The C3–C4 π bond order in NHCHCHCHCHNH from energy bounds alone

C₄H₆N₂ is the planar all-trans zigzag NH–CH–CH–CH–CH–NH, numbered 1 to 6 in that order. Its chain bonds lie in the yz plane at ±30° to +y, with the even atoms towards +z, and all its angles are 120°, with the zigzag continued by the H on N1 and the H on N6. Its bonds, and their symmetric copies, are N1–C2 = 1.28, C2–C3 = 1.46, C3–C4 = 1.36, N–H = 1.01 and C–H = 1.09 Å. Ĥ is the Coulomb Hamiltonian of 6 π electrons (38 more are frozen) in 6 orbitals: π₁² π₂² π₃² of Hartree–Fock (RHF) in cc-pVDZ, and the 3 virtual π combinations closest to the STO-3G space. Its rounded integrals define a finite-basis problem, not the continuum one. Energies are in mEh, with totals counted from E(RHF) = −263.825 Eh. The Fock levels are π₁ −500 (19% each on C3 and C4), π₂ −455 (26% each on N1 and N6), π₃ −342 (28% each on C3 and C4), π₄ 148 (21% each on C3 and C4), π₅ 289 (29% each on C2 and C5) and π₆ 392 (27% each on C3 and C4). Percentages are uncertified weights of orbitals on atoms and, below, of vectors in excitations i → a of the RHF determinant (only the largest are listed).

ψ is the lowest of 92 ¹Ag states (in C₂h), and A is the C3–C4 π bond order, ½(u†v + v†u) summed over spin, for their atomic p_x orbitals u and v. Operators are projected on these states. Atomic orbitals are the valence STO-3G functions, projected on the active orbitals and Löwdin-orthogonalized. Enclose ⟨A⟩ in ψ from the concavity of the lowest energy of Ĥ + λA, using a sharp floor under the second level and these trial states, found anew at each λ in fixed orbitals: configuration interaction truncated by excitation rank. Bounds are rounded outwards. Widths are taken from the printed bounds; other table entries, intermediate steps and diagnostics use unrounded values.

As exceptions, the worked example's bounds on ⟨A⟩, its δ, each λ* and ratios quoted in the text come from the printed numbers. The Ritz bound U is rounded up, and Temple's L down.

Shell by shell, RHF gives 2×0.1901 (π₁) − 2×0.0156 (π₂) + 2×0.2793 (π₃) ≈ 0.908. A's spectrum lies between A₋ = −1 and A₊ = 1. With ψ as a trial state, the lowest ¹Ag level of Ĥ + λ(A − 0.91) obeys E₀(λ) ≤ E₀(0) + λ(⟨A⟩ − 0.91). So ⟨A⟩ is enclosed by a Ritz bound U ≥ E₀(0) and Temple's L = E − σ²/(β − E) ≤ E₀(±λ), where E and σ are a trial state's mean energy and spread. β is the second level (at λ = 0, 24% π₃² → π₄²) rounded down, and is proved by an untimed Cholesky factorization after lifting the lowest state. λ is in mEh.

CISDT (62 functions) has U = −79.7. At λ = 200, L = −105.96 − 108.55²/(82 + 105.96) ≈ −168.7, so ⟨A⟩ ≥ 0.91 + (−168.7 + 79.7)/200 ≈ 0.46. At λ = −500, L = −83.58 − 75.151²/(344 + 83.58) ≈ −96.8, so ⟨A⟩ ≤ 0.91 + (−79.7 + 96.8)/500 ≈ 0.95.
λ | E | σ | β | L | ⟨A⟩
−1000 | −111.1 | 73.5 | 328 | −123.4 | ≤ 0.96
−500 | −83.6 | 75.2 | 344 | −96.8 | ≤ 0.95
−200 | −75.7 | 79.1 | 316 | −91.7 | ≤ 0.97
−100 | −76.3 | 81.8 | 280 | −95.1 | ≤ 1.07
0 | −79.7 | 86.2 | 224 | −104.3 | –
50 | −83.1 | 89.5 | 191 | −112.4 | ≥ 0.25
100 | −88.1 | 94.0 | 156 | −124.3 | ≥ 0.46
200 | −106.0 | 109 | 82 | −168.7 | ≥ 0.46
500 | −350.5 | 194 | −202 | −604.9 | ≥ −0.15
1000 | −1221.8 | 215 | −869 | −1352.7 | ≥ −0.37

Summed over excited states, the uncertified curvature −E₀″(0) is χ = 2×0.157²/310 (24% π₃² → π₄²) + 2×0.100²/436 (13% π₂² → π₄²) + 2×0.135²/655 (18% π₁ π₃ → π₄²) + 2×0.207²/699 (23% π₃² → π₄ π₆) + … ≈ 0.000548. If the uncertainty δ = U − L(0) = 24.6 and χ stayed constant, ±λ would give a width of 2δ/λ + χλ, which is least, 0.33, at λ* = √(49.2/0.000548) ≈ 300. At the two best λ, though, E − L is 63 and 13. Of the actual 0.49, rounding aside, about 59% comes from the errors of L, 34% from curvature and the rest from the error of U. Upper bounds E cannot replace L: doing so at λ = ±20 would claim [0.8505, 0.8600], and miss the true 0.8442.

For each trial space, trying round λ in a range set by λ*, the excitation gap and A's spread, and with the width in units of 0.0635, the distance from RHF's 0.9077 to the uncertified true 0.8442:
trial | dimension | ms each | δ | λ* | best λ tried | lower | upper | width
RHF | 1 | <0.1 | 280 | 1000 | 200, −1000 | A₋ | A₊ | 31
CISD | 30 | 0.2 | 25 | 300 | 100, −500 | 0.45 | 0.96 | 8.0
CISDT | 62 | 0.2 | 25 | 300 | 200, −500 | 0.46 | 0.95 | 7.7
CISDTQ | 87 | 0.3 | 0.72 | 51 | ±50 | 0.810 | 0.869 | 0.93
CISDTQ5 | 91 | 0.4 | 0.61 | 47 | ±50 | 0.813 | 0.867 | 0.85

From CISDT to CISDTQ5, δ shrinks 41-fold and the width 9.1-fold. The RHF value, 0.9077, is first excluded by CISDTQ, and CISDTQ5 proves that correlation in this space lowers ⟨A⟩ by 0.040 to 0.095. Of the uncertified shift, −0.0635, changes of occupation (chiefly π₁ −0.056, π₂ −0.073, π₃ −0.103, π₄ +0.115 and π₅ +0.070) supply −0.0733. The other 0.0098 is off-diagonal, A_pq times the density matrix, with its largest terms from π₃–π₅ (2×0.0924×0.0320 ≈ 0.0059), π₁–π₃ (2×0.230×0.00880 ≈ 0.0040) and π₂–π₆ (2×0.0653×0.0121 ≈ 0.0016).

Varying N1–C2, with new orbitals but λ kept near its best value above, CISDTQ5 gives:
N1–C2 | RHF value | β − U | δ | λ | lower | upper
1.10 Å | 0.931 | 427 | 0.22 | 20, −50 | 0.851 | 0.883
1.28 Å | 0.908 | 309 | 0.61 | ±50 | 0.813 | 0.867
1.40 Å | 0.89 | 240 | 1.2 | ±50 | 0.775 | 0.859
1.50 Å | 0.873 | 188 | 2.1 | 50, −100 | 0.72 | 0.85